Sturmian bounds for H₈⁷⁺ as an eclipsed trigonal dumbbell

Nucleus 1 (charge 1) is at (0,0,1.5); nucleus 2 (charge 1) is at (0,0,−1.5); nuclei 3–5 (charge 1) are at height z = 3, 1.8 from the z axis, at azimuths 0°, 120° and 240°; nuclei 6–8 (charge 1) are at height z = −3, 1.8 from the z axis, at azimuths 0°, 120° and 240°. They are held fixed. An electron in ℝ³, at distances r₁, …, r₈ from them, has H = −½Δ − 1/r₁ − … − 1/r₈ in atomic units. We enclose its ground energy E.

Bounds are rounded outwards (lower ones down, upper ones up), and the ratios Mv/v up for E's lower bound and down for its upper one. Gaps and percentages of −E come from the printed bounds.

The point group D₃h makes the sites within {1,2} and {3–8} equivalent. The table gives the distances Rᵢⱼ, the potential of the other charges Zⱼ, and ⟨H⟩ (rounded up) in each nucleus's own 1s orbital. Distances, overlaps and matrices are shown rounded, but used unrounded.
site | to 1 | to 2 | to 3 | to 4 | to 5 | to 6 | to 7 | to 8 | Σ Zⱼ/Rᵢⱼ | 1s energy
1 | 0 | 3 | 2.34 | 2.34 | 2.34 | 4.85 | 4.85 | 4.85 | 2.23 | −2.68
3 | 2.34 | 4.85 | 0 | 3.12 | 3.12 | 6 | 6.76 | 6.76 | 1.74 | −2.21
Site 1 gives E ≤ −2.68, and merging all 8 units of charge gives E ≥ −32.

In the inner product of −½Δ + k²/2, k/rᵢ = Σₙ Pᵢₙ/n, where Pᵢₙ projects on the n² Sturmians of shell n about site i (hydrogen orbitals, all with exponent k). So H ≥ −k²/2 exactly when K = Σ ZᵢPᵢₙ/n is at most k (Birman–Schwinger). Past shell N, replacing 1/n by 1/(N+1) raises K and gives a lower bound on E, while replacing it by 0 gives an upper bound. As Σₙ Pᵢₙ = 1, either leaves a finite matrix.

For N = 1, K ≤ 4 + ½Σ ZᵢPᵢ₁, and that sum's nonzero eigenvalues are those of Mᵢⱼ = S(Rᵢⱼ)Zⱼ, with the overlap S(R) = (1+kR)e^(−kR). For a positive v, the top one lies between the least and greatest (Mv)ᵢ/vᵢ (Collatz–Wielandt). At k = 4.6, S(2.34) = 0.00025 and the rest are under 0.0005. With v = 1 the greatest ratio is 1.001. So K ≤ 4 + 1.001/2 ≤ 4.6, and E ≥ −10.58.
For the upper bound, K ≥ Σ ZᵢPᵢ₁. At k = 1.38, S(2.34) = 0.167, S(3) = 0.082, S(3.12) = 0.072, S(4.85) = 0.0096, S(6) = 0.0024 and S(6.76) = 0.00092. Here are M, with its columns summed over equivalent sites, and a v:
M | 1,2 | 3–8 | v | Mv/v
1 | 1.082 | 0.529 | 3 | 1.434
3 | 0.176 | 1.148 | 2 | 1.412
So K reaches 1.412 ≥ 1.38, and E ≤ −0.9522.

More shells, with k tuned, give these bounds in interval arithmetic. Only functions invariant under D₃h are needed, as the ground state is positive.
N | functions | tail 8/(N+1) | lower | upper | gap/(−E) | time
1 | 2 | 4 | −10.2 | −0.9 | 334% | 20 ms
2 | 7 | 8/3 | −5.58 | −1.40 | 150% | 10 ms
3 | 16 | 2 | −3.89 | −1.81 | 75% | 20 ms
4 | 31 | 8/5 | −3.26 | −2.12 | 41% | 10 ms
6 | 83 | 8/7 | −2.89 | −2.52 | 13% | 30 ms
8 | 174 | 8/9 | −2.810 | −2.712 | 3.5% | 50 ms
12 | 514 | 8/13 | −2.792 | −2.775 | 0.61% | 0.3 s
16 | 1137 | 8/17 | −2.7878 | −2.7804 | 0.27% | 1.6 s
19 | 1841 | 2/5 | −2.7868 | −2.7824 | 0.16% | 4.5 s
From N = 12 to 19 the gap falls like N^−2.9. The upper bound passes site 1's −2.68 by N = 8. An uncertified Ritz calculation in 380 Gaussians gives −2.7852.

A cut only misprices the weight beyond it. Here, uncertified, are the N = 19 trial state's weights ⟨Pᵢₙ⟩ in percent, the Gaussians' ⟨1/rᵢ⟩ = −∂E/∂Zᵢ, and the same derivative of the N = 2 lower bound.
site | n=1 | 2 | 3 | 4 | 5 | 6 | n>6 | ⟨1/rᵢ⟩ | at N=2
1 | 26.0 | 19.9 | 11.5 | 12.5 | 14.5 | 10.1 | 5.5 | 0.679 | 1.65
3 | 2.1 | 6.0 | 14.3 | 19.9 | 13.7 | 8.4 | 35.6 | 0.327 | 1.29
So ⟨−½Δ⟩ ≈ −2.785 + 2×0.679 + 6×0.327 ≈ 0.54. Cutting only some sites from 12 shells to 2 drops the lower bound from −2.792 to −4.880 for {3–8} (75% of −E) and −2.998 for {1,2} (7.4%).

Taking one nucleus away, with the others fixed, releases its repulsion less the rise in E:
removed | N | new E | repulsion lost | net energy released
1 | 13 | [−2.458, −2.443] | [2.2326, 2.2327] | [1.888, 1.909]
3 | 9 | [−2.569, −2.530] | [1.7370, 1.7371] | [1.480, 1.524]
Losing nucleus 1 provably releases most among these.